A particle in a polyomino of 13 squares with three partitions

· A B C D E
F G H I J ·
K L M · · ·

A to M are unit squares. Walls of zero thickness stand between A and B, between H and M and between I and J. Bound the lowest eigenvalue λ of the continuum −∇² in the lettered region, with ψ = 0 on its walls. Where is the coarse lower bound's slack?

Bounds are rounded outwards (lower ones down, upper ones up). Gaps come from the printed bounds.

Enlarging the region lowers λ, so the enclosing 6×3 box gives λ ≥ π²(1/36 + 1/9) ≥ 1.370. Rounding it into a disc of the same area 13 also lowers it (Faber–Krahn), so λ ≥ 2.4048²π/13 ≥ 1.397. Along a wall-to-wall chord of length ℓ, the kinetic energy is at least π²/ℓ² per unit probability. Summed over the axis-parallel chords through a point, 1/ℓ² is 1/16 + 1/9 = 25/144 in G; 1/9 + 1/9 = 2/9 in L; 1/16 + 1/4 = 5/16 in B, C, D, F, H and I; 1/9 + 1/4 = 13/36 in K; 1/16 + 1 = 17/16 in E; 1/9 + 1 = 10/9 in A and M; and no less in J. So λ ≥ 25π²/144 ≥ 1.713.

The inscribed 2×2 rectangle BCHI gives λ ≤ π²/2 ≤ 4.935. A better trial state mixes the normalized ground states of four rectangles, each extended by zero: u₁ on FGKL (2×2, level 4.935), u₂ on FGHI (4×1, level 10.49), u₃ on AGL (1×3, level 10.97) and u₄ on KLM (3×1, level 10.97). Where they overlap, (∫uᵢuⱼ, ∫∇uᵢ·∇uⱼ) is (0.360, 1.12) for u₁u₂; (0.486, 1.74) for u₁u₃ and u₁u₄; (0.415, 0.712) for u₂u₃; (0.256, 0.563) for u₃u₄. These are rounded to the safe side, and ψ = 20u₁ + 3u₂ + 3u₃ + 2u₄ has ∫ψ² ≥ 572.942 and ∫|∇ψ|² ≤ 2712.992, so λ ≤ 4.736.

Hersch's method gives each shared edge its own number p, and adds p∫ψ² over that edge to the energy on one side and −p∫ψ² on the other, which changes nothing in total. Each square then separates into intervals with these Robin coefficients at their ends (∞ at walls), and λ is at least the lowest square's level. The table gives each interval's two coefficients and its ground state, with rounded constants and coordinates measured within the square, and adds up the exact levels, each rounded down.

square | x ends: ground state | y ends: ground state | level ≥
A | (∞, ∞): sin(πx) | (−2.5, ∞): sinh(2.46(1−y)) | 9.86 − 6.08 = 3.78
B | (∞, 0.5): sin(1.84x) | (−1, ∞): (1−y) | 3.37
C | (−0.5, 1.5): sin(0.432(1−x) + 0.28) | (0.4, ∞): sin(1.79(1−y)) | 0.18 + 3.20 = 3.38
D | (−1.5, 2.5): sinh(1.46(1−x) + 0.67) | (2.5, ∞): sin(2.38(1−y)) | −2.13 + 5.66 = 3.53
E | (−2.5, ∞): sinh(2.46(1−x)) | (∞, ∞): sin(πy) | −6.08 + 9.86 = 3.78
F | (∞, −0.8): sin(0.759x) | (0.2, ∞): sin(1.69(1−y)) | 0.57 + 2.85 = 3.42
G | (0.8, 0.7): cos(1.15x − 0.61) | (0.5, 2.5): sin(1.40(1−y) + 0.51) | 1.32 + 1.96 = 3.28
H | (−0.7, 0.3): cosh(0.836(1−x) + 0.38) | (∞, 1): sin(2.03y) | −0.70 + 4.11 = 3.41
I | (−0.3, ∞): sin(1.35(1−x)) | (∞, −0.4): sin(1.26y) | 1.82 + 1.59 = 3.41
J | (∞, ∞): sin(πx) | (∞, −2.5): sinh(2.46y) | 9.86 − 6.08 = 3.78
K | (∞, −0.5): sin(1.17x) | (∞, −0.2): sin(1.43y) | 1.35 + 2.05 = 3.40
L | (0.5, 2.5): sin(1.40(1−x) + 0.51) | (∞, −0.5): sin(1.17y) | 1.96 + 1.35 = 3.31
M | (−2.5, ∞): sinh(2.46(1−x)) | (∞, ∞): sin(πy) | −6.08 + 9.86 = 3.78

Hence λ ≥ 3.28, set by G. Subdividing tightens this. Each row below uses the optimal p on its grid for the lower bound, and Rayleigh–Ritz with piecewise biquadratic functions for the upper one. Graded parts grow as 1:3:5:… from both ends.

parts per side | numbers p | functions | lower | upper | gap/upper | time
1 | 14 | 29 | 3.37 | 4.11 | 18% | 6 ms
2 equal | 80 | 161 | 3.55 | 4.02 | 12% | 10 ms
4 equal | 368 | 737 | 3.72 | 3.97 | 6.3% | 30 ms
8 equal | 1568 | 3137 | 3.81 | 3.95 | 3.5% | 0.1 s
8 graded | 1568 | 3137 | 3.869 | 3.925 | 1.4% | 0.1 s
16 graded | 6464 | 12929 | 3.902 | 3.920 | 0.46% | 0.7 s

The certificate's 3.28 closes 71% of the gap between the chords' 1.713 and the upper bound 3.920.

With undivided squares, the best p makes all 13 levels equal, and their Lagrange multipliers act as probabilities. On the best trial state the 13 inequalities have a total slack of 3.920 − 3.37 ≈ 0.55. The shares, uncertified, are:

square | multiplier | trial probability | slack
G | 33.3% | 32.1% | 44.7%
L | 16.0% | 18.4% | 10.9%
F | 8.9% | 12.8% | 2.7%
K | 7.6% | 10.6% | 0.3%
H | 14.9% | 10.6% | 25.4%
B | 6.5% | 4.8% | 5.0%
C | 5.5% | 4.4% | 2.8%
I | 3.9% | 4.0% | 1.0%
A | 1.9% | 1.4% | 2.9%
M | 0.9% | 0.6% | 3.6%
the other three together | 0.6% | 0.3% | 0.7%